Consistent marginals for the spin-½ XYZ two-sublattice chain with a staggered field along x

Each cell n ∈ ℤ has spins aₙ and bₙ of length ½ (ħ = 1), and

H = Σₙ [aˣₙbˣₙ + bˣₙaˣₙ₊₁ + 0.5 (aʸₙbʸₙ + bʸₙaʸₙ₊₁) + 0.2 (aᶻₙbᶻₙ + bᶻₙaᶻₙ₊₁) + 0.1 aˣₙ − 0.1 bˣₙ].

Bound the ground-state energy per cell, e, by requiring a cluster's density matrix to look translation invariant.

Gaps and percentages come from the printed, rounded numbers, unless stated otherwise.

On the consecutive sites a₁, b₁, a₂, b₂ (written a₁…b₂), sharing each term equally among its copies gives

K = (1/2) (aˣ₁bˣ₁ + aˣ₂bˣ₂ + bʸ₁aʸ₂) + bˣ₁aˣ₂ + (1/4) (aʸ₁bʸ₁ + aʸ₂bʸ₂) + (1/10) (aᶻ₁bᶻ₁ + aᶻ₂bᶻ₂) + (1/5) bᶻ₁aᶻ₂ + (1/20) (aˣ₁ + aˣ₂) − (1/20) (bˣ₁ + bˣ₂),

whose translates add up to H. The lowest of the 16 levels of K is −0.6718. So e ≥ −0.6718 (bounds are verified and rounded outwards). Averaged over translations, the true state has the same reduced density matrix (marginal) on a₁b₁ and a₂b₂, and minimizing ⟨K⟩ under that condition raises the bound to −0.6579. To see what matters, each row below requires one more operator to have the same mean on all its copies in the cluster. Each was picked for its gain and simplicity, from up to 13 tried at that step.

operator | copies' means in the previous optimal density matrix | e ≥ | part of the full gain so far
aˣₙ | −0.468, −0.407 | −0.6653 | 47%
bˣₙ | 0.398, 0.463 | −0.6579 | 100%

The multipliers of these conditions add terms that cancel between translates. Rounded, they give the certificate

K′ = 0.5 aˣ₁bˣ₁ + 0.5 aˣ₂bˣ₂ + bˣ₁aˣ₂ + 0.25 aʸ₁bʸ₁ + 0.25 aʸ₂bʸ₂ + 0.5 bʸ₁aʸ₂ + 0.1 aᶻ₁bᶻ₁ + 0.1 aᶻ₂bᶻ₂ + 0.2 bᶻ₁aᶻ₂ − 0.15 aˣ₁ + 0.25 aˣ₂ − 0.25 bˣ₁ + 0.15 bˣ₂.

The lowest of the 16 levels of K′ is −0.6579. So e ≥ −0.6579.

On a₁…a₃, equal shares give −0.66891, and equal marginals on a₁b₁a₂ and a₂b₂a₃ give −0.65046.

operator | copies' means in the previous optimal density matrix | e ≥ | part of the full gain so far | lost if only this row is dropped (from unrounded values)
aˣₙbˣₙ | −0.238, −0.213 | −0.66190 | 38% | 2%
bˣₙaˣₙ₊₁ | −0.213, −0.238 | −0.65532 | 74% | 2%
aˣₙ | −0.455, −0.417, −0.455 | −0.65362 | 83% | 25%
aʸₙbʸₙ | −0.088, −0.072 | −0.65296 | 86% | 12%
bʸₙaʸₙ₊₁ | −0.068, −0.090 | −0.65078 | 98% | 12%

Rounded, the multipliers of these conditions give

K″ = 0.3 aˣ₁bˣ₁ + 0.7 aˣ₂bˣ₂ + 0.7 bˣ₁aˣ₂ + 0.3 bˣ₂aˣ₃ + 0.04 aʸ₁bʸ₁ + 0.46 aʸ₂bʸ₂ + 0.46 bʸ₁aʸ₂ + 0.04 bʸ₂aʸ₃ + 0.1 aᶻ₁bᶻ₁ + 0.1 aᶻ₂bᶻ₂ + 0.1 bᶻ₁aᶻ₂ + 0.1 bᶻ₂aᶻ₃ − 0.14 aˣ₁ + 0.38 aˣ₂ − 0.14 aˣ₃ − 0.05 bˣ₁ − 0.05 bˣ₂.

The lowest of the 32 levels of K″ is −0.65201. So e ≥ −0.65201. The last row's −0.65078 uses the multipliers before rounding, and the full −0.65046 uses all the conditions, in separate certificates.

Matrix-product states of bond dimension χ give e ≤ −0.64923 (χ = 2), −0.649789 (χ = 4) and −0.649793 (χ = 8 to 32). The best product state found has −0.600000, so the correlation energy is about 0.049793. The table's three lower bounds impose no condition, equal means for the terms of H, and equal marginals. The gap from the third to −0.649793 is given relative to the correlation energy.

best cluster tried of each length | states | no condition | terms of H | marginals | gap | time
a₁b₁a₂ | 8 | −0.685 | −0.685 | −0.685 | 71% | 0.02 s
a₁…b₂ | 16 | −0.6718 | −0.6579 | −0.6579 | 16% | 0.02 s
a₁…a₃ | 32 | −0.66891 | −0.65055 | −0.65046 | 1.3% | 0.03 s
a₁…b₃ | 64 | −0.663 | −0.65030 | −0.65030 | 1.0% | 0.07 s
a₁…a₄ | 128 | −0.663 | −0.649870 | −0.649850 | 0.11% | 0.5 s
a₁…b₄ | 256 | −0.6594 | −0.649846 | −0.649837 | 0.088% | 4 s

Hence −0.649837 ≤ e ≤ −0.649793. The lower bound comes from the marginals on a₁…b₄, by a separate certificate that is not printed.

uncertified mean | optimum on 4 spins | on 8 | trial state
aˣₙbˣₙ | −0.226 | −0.230 | −0.230
bˣₙaˣₙ₊₁ | −0.226 | −0.230 | −0.230
aʸₙbʸₙ | −0.090 | −0.070 | −0.070
bʸₙaʸₙ₊₁ | −0.090 | −0.070 | −0.070
aᶻₙbᶻₙ | −0.084 | −0.068 | −0.067
bᶻₙaᶻₙ₊₁ | −0.084 | −0.068 | −0.067
aˣₙ | −0.409 | −0.458 | −0.459
bˣₙ | 0.409 | 0.458 | 0.459

The optimum has entropy under 0.01 bits on a₁…b₂ but 0.52 on a₁b₁, a drop that no translation-invariant state can have. On a₁…b₄ the drop is 0.30 bits.

With coefficient g on O = −aˣₙ + bˣₙ, equal marginals within a₁…a₄ and freshly optimized trial states with χ ≤ 16 give:

g | e ≥ | e ≤ | product state | gap | ⟨O⟩ at the optimum | in the trial state
−0.05 | −0.60452 | −0.60434 | −0.55000 | 0.33% | 0.893 | 0.899
−0.1 | −0.649850 | −0.649793 | −0.600000 | 0.11% | 0.917 | 0.917
−0.15 | −0.696040 | −0.696006 | −0.650000 | 0.074% | 0.930 | 0.930
−0.2 | −0.742803 | −0.742782 | −0.700000 | 0.049% | 0.940 | 0.940
−0.3 | −0.837564 | −0.837555 | −0.800000 | 0.024% | 0.954 | 0.954